The lowest σ level of CH⁶⁺ at R = 0.12, by local energies

In atomic units and in the 3D continuum, one electron has h = −∇²/2 − 6/r₁ − 1/r₂, with the two centres fixed 0.12 apart. Bound its lowest energy E.

Final and intermediate bounds are rounded outwards (lower ones down, upper ones up), with their coefficients and those of P rounded in the safe direction. Gaps come from the printed bounds.

1. The united atom. Giving the centres 6/7 and 1/7 of the kinetic energy makes h an average of two atoms of charge 7: E ≥ −7²/2 = −24.5.

2. Separation. Put ξ = (r₁ + r₂)/0.12, η = (r₂ − r₁)/0.12, x = (1 − η)/2 and ψ = (ξ + c)^σ·e^(βη − pξ)P(x), with σ = 0.84/(2p) − 1. Then hψ/ψ + 2p²/0.12² = (GP/P − f)/(2r₁r₂), where y = 1/(ξ + c),
f = σ[2pc + σ + 1 − 2(p(c² − 1) + cσ)y + (σ − 1)(c² − 1)y²] and GP = x(1 − x)(4(p² − β²)P + 4βP′ − P″) + (1 − 2x)((2β − 0.6)P − P′).
By Barta's inequality, P > 0 and GP ≥ P·max f prove that h is at least −2p²/R², with R the distance between the centres. P comes from the power series, and a polynomial is nonnegative on [0, 1] if its coefficients' running sums are.
At p = 0.4094, σ = 0.84/0.8188 − 1 ≈ 0.025892, and c = 0.98 gives f ≤ 0.04734 − 0.00047y + 0.00100y² ≤ 0.04736 for 0 < y ≤ 1/1.98.
With β = 0.225, P = 1 − 0.198x + 0.058x² has GP − 0.04736P = 0.00064 + 0.00081072x − 0.00083114112x² + 0.03279096064x³ − 0.02714013952x⁴, with running sums 0.00064, 0.00145072, 0.00061957888, 0.03341053952, 0.0062704.
So E ≥ −2·0.4094²/0.12² ≥ −23.2790.
At p = 0.4091, σ = 0.84/0.8182 − 1 ≈ 0.026644, and c = 0.98 gives f ≤ 0.04872 − 0.00052y + 0.00103y² ≤ 0.04873 for 0 < y ≤ 1/1.98.
With β = 0.25, P = 1 − 0.1488x + 0.0488x² + 0.0022x³ has GP − 0.04873P = 0.00007 − 0.000017736x + 0.000516391488x² + 0.027716359024x³ − 0.025706427784x⁴ − 0.000922792728x⁵, with running sums 0.00007, 0.000052264, 0.000568655488, 0.028285014512, 0.002578586728, 0.001655794.
So E ≥ −2·0.4091²/0.12² ≥ −23.2449.

3. A trial state. Take e^(−0.4ξ)Y with Y = 1 + 0.3η + 0.06η². The volume element is (ξ² − η²)dξ dη. So for charges Z₁ and Z₂ and a decay rate w in ξ, ⟨h⟩ = 2⟨w²(ξ² − 1) + (1 − η²)Y′²/Y² − R(Z₁ + Z₂)ξ − R(Z₁ − Z₂)η⟩/(R²⟨ξ² − η²⟩), with separate averages over ξ and η. The weight e^(−0.8ξ) on ξ > 1 gives ⟨ξ⟩ = 9/4 and ⟨ξ²⟩ = 53/8. Also
Y² = 1 + 0.6η + 0.21η² + 0.036η³ + 0.0036η⁴ and (1 − η²)Y′² = 0.09 + 0.072η − 0.0756η² − 0.072η³ − 0.0144η⁴.
The weight Y² has mean 1.07072 on |η| < 1, and gives ⟨η⟩ = 185/956, ⟨η²⟩ = 24665/70266 and ⟨(1 − η²)Y′²/Y²⟩ = 387/6692. So
⟨h⟩ ≈ 2(0.4²·5.625 + 0.05783025 − 0.84·2.25 − 0.6·0.1935146)/(0.12²(6.625 − 0.3510233)), and ⟨h⟩ ≤ −23.2060.

Result: −23.2449 ≤ E ≤ −23.206. Relative to the trial state's total binding, 23.206, the gaps are 5.6% (united atom), 0.31% (P of degree 2) and 0.17% (P of degree 3). Numerical separation gives −23.2088 (uncertified), 0.0361 above the lower bound and 0.0028 below the upper. At p = 0.4091, the best functions of ξ and η would have max f ≈ 0.048668 and min GP/P ≈ 0.050279 (uncertified), where the proof has 0.04873 for both.
With the centres' own energy 6/0.12, the total lies between 26.7551 and 26.794, at least 44.7551 above the separated limit −18.

Second case. One electron has h = −∇²/2 − 6/r₁ − 1/r₂, with the two centres fixed 0.21 apart.

1. The united atom. As in the last case.

2. Separation. Put ξ = (r₁ + r₂)/0.21, η = (r₂ − r₁)/0.21, x = (1 − η)/2 and ψ = (ξ + c)^σ·e^(βη − pξ)P(x), with σ = 1.47/(2p) − 1. Then hψ/ψ + 2p²/0.21² = (GP/P − f)/(2r₁r₂), where y = 1/(ξ + c),
f = σ[2pc + σ + 1 − 2(p(c² − 1) + cσ)y + (σ − 1)(c² − 1)y²] and GP = x(1 − x)(4(p² − β²)P + 4βP′ − P″) + (1 − 2x)((2β − 1.05)P − P′).
At p = 0.702, σ = 1.47/1.404 − 1 ≈ 0.047009, and c = 0.98 gives f ≤ 0.1139 − 0.0017y + 0.0018y² ≤ 0.1139 for 0 < y ≤ 1/1.98.
With β = 0.4, P = 1 − 0.364x + 0.163x² has GP − 0.1139P = 0.0001 + 0.0012756x + 0.024905676x² + 0.261450832x³ − 0.216988208x⁴, with running sums 0.0001, 0.0013756, 0.026281276, 0.287732108, 0.0707439.
So E ≥ −2·0.702²/0.21² ≥ −22.3494.
At p = 0.6992, σ = 1.47/1.3984 − 1 ≈ 0.051201, and c = 0.97 gives f ≤ 0.12328 − 0.00085y + 0.00288y² ≤ 0.12360 for 0 < y ≤ 1/1.97.
With β = 0.5, P = 1 − 0.174x + 0.097x² + 0.018x³ has GP − 0.12360P = 0.0004 + 0.00172896x − 0.00002268544x² + 0.20152181376x³ − 0.18168628224x⁴ − 0.01719940608x⁵, with running sums 0.0004, 0.00212896, 0.00210627456, 0.20362808832, 0.02194180608, 0.0047424.
So E ≥ −2·0.6992²/0.21² ≥ −22.1715.
At p = 0.6975, σ = 1.47/1.395 − 1 ≈ 0.053763, and c = 0.97 gives f ≤ 0.12941 − 0.00117y + 0.00301y² ≤ 0.12960 for 0 < y ≤ 1/1.97.
With β = 0.4, P = 1 − 0.3796x + 0.14589x² − 0.01083x³ + 0.00716x⁴ has GP − 0.12960P = 0.00000116x + 0.000046066x² + 0.00000714525x³ + 0.028194826x⁴ − 0.01874861025x⁵ − 0.009351139x⁶, with running sums 0, 0.00000116, 0.000047226, 0.00005437125, 0.02824919725, 0.009500587, 0.000149448.
So E ≥ −2·0.6975²/0.21² = −8649/392 ≥ −22.0638.

3. A trial state. Take e^(−0.68ξ)Y with Y = 1 + 0.56η + 0.2η². The weight e^(−1.36ξ) on ξ > 1 gives ⟨ξ⟩ = 59/34 and ⟨ξ²⟩ = 2053/578. Also
Y² = 1 + 1.12η + 0.7136η² + 0.224η³ + 0.04η⁴ and (1 − η²)Y′² = 0.3136 + 0.448η − 0.1536η² − 0.448η³ − 0.16η⁴.
The weight Y² has mean 2336/1875 on |η| < 1, and gives ⟨η⟩ = 49/146, ⟨η²⟩ = 988/2555 and ⟨(1 − η²)Y′²/Y²⟩ = 27/146. So
⟨h⟩ ≈ 2(0.68²·2.551903 + 0.1849315 − 1.47·1.735294 − 1.05·0.3356164)/(0.21²(3.551903 − 0.3866928)), and ⟨h⟩ ≤ −22.0416.

Result: −22.0638 ≤ E ≤ −22.0416. Relative to the trial state's total binding, 22.0416, the gaps are 11.2% (united atom), 1.4% (P of degree 2), 0.59% (P of degree 3) and 0.10% (P of degree 4). Numerical separation gives −22.0498 (uncertified). At p = 0.6975, the best functions of ξ and η would have max f ≈ 0.129423 and min GP/P ≈ 0.130395 (uncertified), where the proof has 0.12960 for both.
With the centres' own energy 6/0.21, the total lies between 6.5076 and 6.5299, at least 24.5076 above the separated limit −18.

Third case. One electron has h = −∇²/2 − 6/r₁ − 1/r₂, with the two centres fixed 0.34 apart.

1. The united atom. As in the last case.

2. Separation. Put ξ = (r₁ + r₂)/0.34, η = (r₂ − r₁)/0.34, x = (1 − η)/2 and ψ = (ξ + c)^σ·e^(βη − pξ)P(x), with σ = 2.38/(2p) − 1. Then hψ/ψ + 2p²/0.34² = (GP/P − f)/(2r₁r₂), where y = 1/(ξ + c),
f = σ[2pc + σ + 1 − 2(p(c² − 1) + cσ)y + (σ − 1)(c² − 1)y²] and GP = x(1 − x)(4(p² − β²)P + 4βP′ − P″) + (1 − 2x)((2β − 1.7)P − P′).
At p = 1.108, σ = 2.38/2.216 − 1 ≈ 0.074007, and c = 0.97 gives f ≤ 0.2386 − 0.0009y + 0.0041y² ≤ 0.2392 for 0 < y ≤ 1/1.97.
With β = 0.7, P = 1 − 0.54x + 0.31x² has GP − 0.2392P = 0.0008 + 0.009824x + 0.07283776x² + 0.9580576x³ − 0.91470336x⁴, with running sums 0.0008, 0.010624, 0.08346176, 1.04151936, 0.126816.
So E ≥ −2·1.108²/0.34² ≥ −21.2399.
At p = 1.0988, σ = 2.38/2.1976 − 1 ≈ 0.083000, and c = 0.969 gives f ≤ 0.26664 − 0.00221y + 0.00465y² ≤ 0.26672 for 0 < y ≤ 1/1.969.
With β = 0.6, P = 1 − 0.7668x + 0.4008x² − 0.0993x³ + 0.0377x⁴ has GP − 0.26672P = 0.00008 + 0.000246656x + 0.000085855232x² + 0.000852165376x³ + 0.007612831424x⁴ + 0.14013406912x⁵ − 0.127782105152x⁶, with running sums 0.00008, 0.000326656, 0.000412511232, 0.001264676608, 0.008877508032, 0.149011577152, 0.021229472.
So E ≥ −2·1.0988²/0.34² ≥ −20.8887.

3. A trial state. Take e^(−1.07ξ)Y with Y = 1 + η + 0.5η². The weight e^(−2.14ξ) on ξ > 1 gives ⟨ξ⟩ = 157/107 and ⟨ξ²⟩ = 27149/11449. Also
Y² = 1 + 2η + 2η² + η³ + 0.25η⁴ and (1 − η²)Y′² = 1 + 2η − 2η³ − η⁴.
The weight Y² has mean 103/60 on |η| < 1, and gives ⟨η⟩ = 52/103, ⟨η²⟩ = 323/721 and ⟨(1 − η²)Y′²/Y²⟩ = 48/103. So
⟨h⟩ ≈ 2(1.07²·1.371299 + 0.4660194 − 2.38·1.467290 − 1.7·0.5048544)/(0.34²(2.371299 − 0.4479889)), and ⟨h⟩ ≤ −20.8189.

Result: −20.8887 ≤ E ≤ −20.8189. Relative to the trial state's total binding, 20.8189, the gaps are 17.7% (united atom), 2.0% (P of degree 2) and 0.34% (P of degree 4). Numerical separation gives −20.8619 (uncertified). At p = 1.0988, the best functions of ξ and η would have max f ≈ 0.266546 and min GP/P ≈ 0.269511 (uncertified), where the proof has 0.26672 for both.
With the centres' own energy 6/0.34, the total lies between −3.2417 and −3.1718, at least 14.7583 above the separated limit −18.